Moment bounds for a ligand-bridged ring of ions of spin 1, 1/2 and 1/2, with a hole

The cluster has seven orbitals and nine electrons, with model parameters in eV:
- ion A: orbitals d₁ and d₂ at ε = −2.4; U = 4, J = 0.8
- ligands L, M and P: orbital p at ε = −4; U = 4
- ions B and C: orbital d₁ at ε = 0; U = 4
Each atom has Σ εᵢnᵢ + U Σ nᵢ↑nᵢ↓, plus Kanamori's (U − 5J/2)nᵢnⱼ − 2J Sᵢ·Sⱼ + J(c†ᵢ↑c†ᵢ↓cⱼ↓cⱼ↑ + h.c.) for each pair of its orbitals. The hopping −t Σσ (c†ᵢσ cⱼσ + h.c.) has t = 1 for A(d₁)–L(p), B(d₁)–L(p), B(d₁)–M(p), C(d₁)–M(p), C(d₁)–P(p) and A(d₁)–P(p); t = −0.3 for L(p)–M(p), M(p)–P(p) and P(p)–L(p).

E(S) is this finite model's lowest energy with total spin S, measured from −15.2 eV, the rounded minimum without hopping. Do high-degree operators on single atoms or bilinears between atoms give the better lower bound?

Bounds are rounded outwards (lower ones down, upper ones up). Gaps and percentages come from the printed numbers, and those marked ≤ are rounded up.

Writing n(s) for n electrons with spin s, the interacting atoms have these lowest energies at and near their fillings:
- A: 1(1/2) at −2.4; 2(0) at −1.6; 2(1) at −3.2; 3(1/2) at 0.8
- L, M and P: 0(0) at 0; 1(1/2) at −4; 2(0) at −4
- B and C: 0(0) at 0; 1(1/2) at 0; 2(0) at 4

Without hopping, a lowest state has 2(1) on A, 1(1/2) on L, 1(1/2) on B, 2(0) on M, 1(1/2) on C and 2(0) on P, at −3.2 − 4 − 4 − 4. With it, numerical eigenvectors give E(1/2) ≤ −3.64594, E(3/2) ≤ −3.79420 and E(5/2) ≤ −1.04236. For certified lower bounds we minimize ⟨H⟩ over symmetric moments that make ⟨X†Y⟩ positive semidefinite for X and Y in one list for the whole cluster, in a state annihilated by Σnᵢ − 9, by the total Sᶻ − S and S⁺, and by operators that lead to an impossible sector. The list always has 1, c, c† and the bilinears within each atom.

One route adds the bilinears between atoms, which gives the D, Q and G conditions. The other makes each interacting atom's density matrix positive, and adds the spin-½ parts of its cubic operators c†cc and quintic ones c†c†ccc, with adjoints, in which just one orbital, a hopping one, appears an odd number of times. For example, with A's orbitals numbered in order, the commutator of c₁↑ with that atom's energy is −2.4c₁↑ + 4n₁↓c₁↑ + 1.6n₂↑c₁↑ + 2.4n₂↓c₁↑ − 0.8S⁻₂c₁↓ + 0.8c†₁↓c₂↓c₂↑. Spin dressing adds Sᶻc↑ + S⁻c↓, with an ion's spin and another atom's hopping electron.

constraints | moments for each S | seconds | E(1/2) ≥ | E(3/2) ≥ | E(5/2) ≥ | gap/|E(3/2)|
atomic density matrices | 114, 114, 114 | 0.2 | −5.576 | −5.448 | −1.04237 | 44%
those + cubic | 200, 200, 200 | 0.4 | −4.393 | −3.942 | −1.04237 | 3.9%
those + cubic + quintic | 248, 248, 248 | 0.7 | −4.392 | −3.942 | −1.04237 | 3.9%
DQG | 595, 595, 595 | 2.6 | −3.7068 | −3.79422 | −1.04237 | ≤0.01%
DQG + atomic density matrices | 600, 600, 600 | 4.3 | −3.7065 | −3.79422 | −1.04237 | ≤0.01%
both routes | 684, 684, 684 | 6.7 | −3.7054 | −3.79422 | −1.04237 | ≤0.01%
both + spin dressing | 943, 943, 943 | 12 | −3.6989 | −3.79422 | −1.04237 | ≤0.01%

For the quartet, which hopping takes down to −3.79 eV, DQG ends within 0.02 meV, while the atomic route leaves 147.8 meV. The trial states put the doublet 148.26 meV above the quartet, and the table proves at least 95.3 meV. These are some uncertified optimal moments for S = 3/2, each rounded on its own, where a hop is Σσ (c†c + h.c.).

mean of | first row | with cubic | DQG | last row | trial state, symmetrized
electrons in A(d₁) | 1.000 | 1.015 | 1.010 | 1.010 | 1.010
electrons in A(d₂) | 1.000 | 1.000 | 1.000 | 1.000 | 1.000
electrons in L(p) | 1.676 | 1.723 | 1.744 | 1.744 | 1.744
electrons in B(d₁) | 1.000 | 0.933 | 0.909 | 0.909 | 0.909
electrons in M(p) | 1.648 | 1.671 | 1.684 | 1.684 | 1.684
spin squared on A | 1.881 | 1.819 | 1.815 | 1.815 | 1.815
spin squared on B | 0.750 | 0.610 | 0.584 | 0.584 | 0.584
hop A(d₁)–L(p) | 0.796 | 0.609 | 0.595 | 0.595 | 0.595
hop L(p)–B(d₁) | 0.904 | 0.796 | 0.785 | 0.785 | 0.785
hop L(p)–M(p) | −0.413 | −0.442 | −0.436 | −0.436 | −0.436
hop L(p)–P(p) | −0.352 | −0.360 | −0.356 | −0.356 | −0.356
spin product of A and B | 0.120 | 0.243 | 0.302 | 0.302 | 0.302

Scaling every hopping changes the comparison as follows, leaving out S = 5/2 (within 1 meV throughout).

S | factor | E(S) ≤ | with cubic | gap | DQG | gap
1/2 | 0.25 | −0.7037 | −0.877 | 25% | −0.7142 | 1.5%
1/2 | 0.5 | −1.5601 | −1.957 | 25% | −1.5885 | 1.8%
1/2 | 2 | −8.7674 | −9.854 | 12% | −8.8430 | 0.86%
1/2 | 4 | −21.4479 | −22.182 | 3.4% | −21.4905 | 0.20%
3/2 | 0.25 | −0.72030 | −0.7675 | 6.6% | −0.72031 | ≤0.01%
3/2 | 0.5 | −1.61480 | −1.7149 | 6.2% | −1.61481 | ≤0.01%
3/2 | 2 | −9.03482 | −9.186 | 1.7% | −9.03484 | ≤0.01%
3/2 | 4 | −20.80805 | −20.924 | 0.56% | −20.80806 | ≤0.01%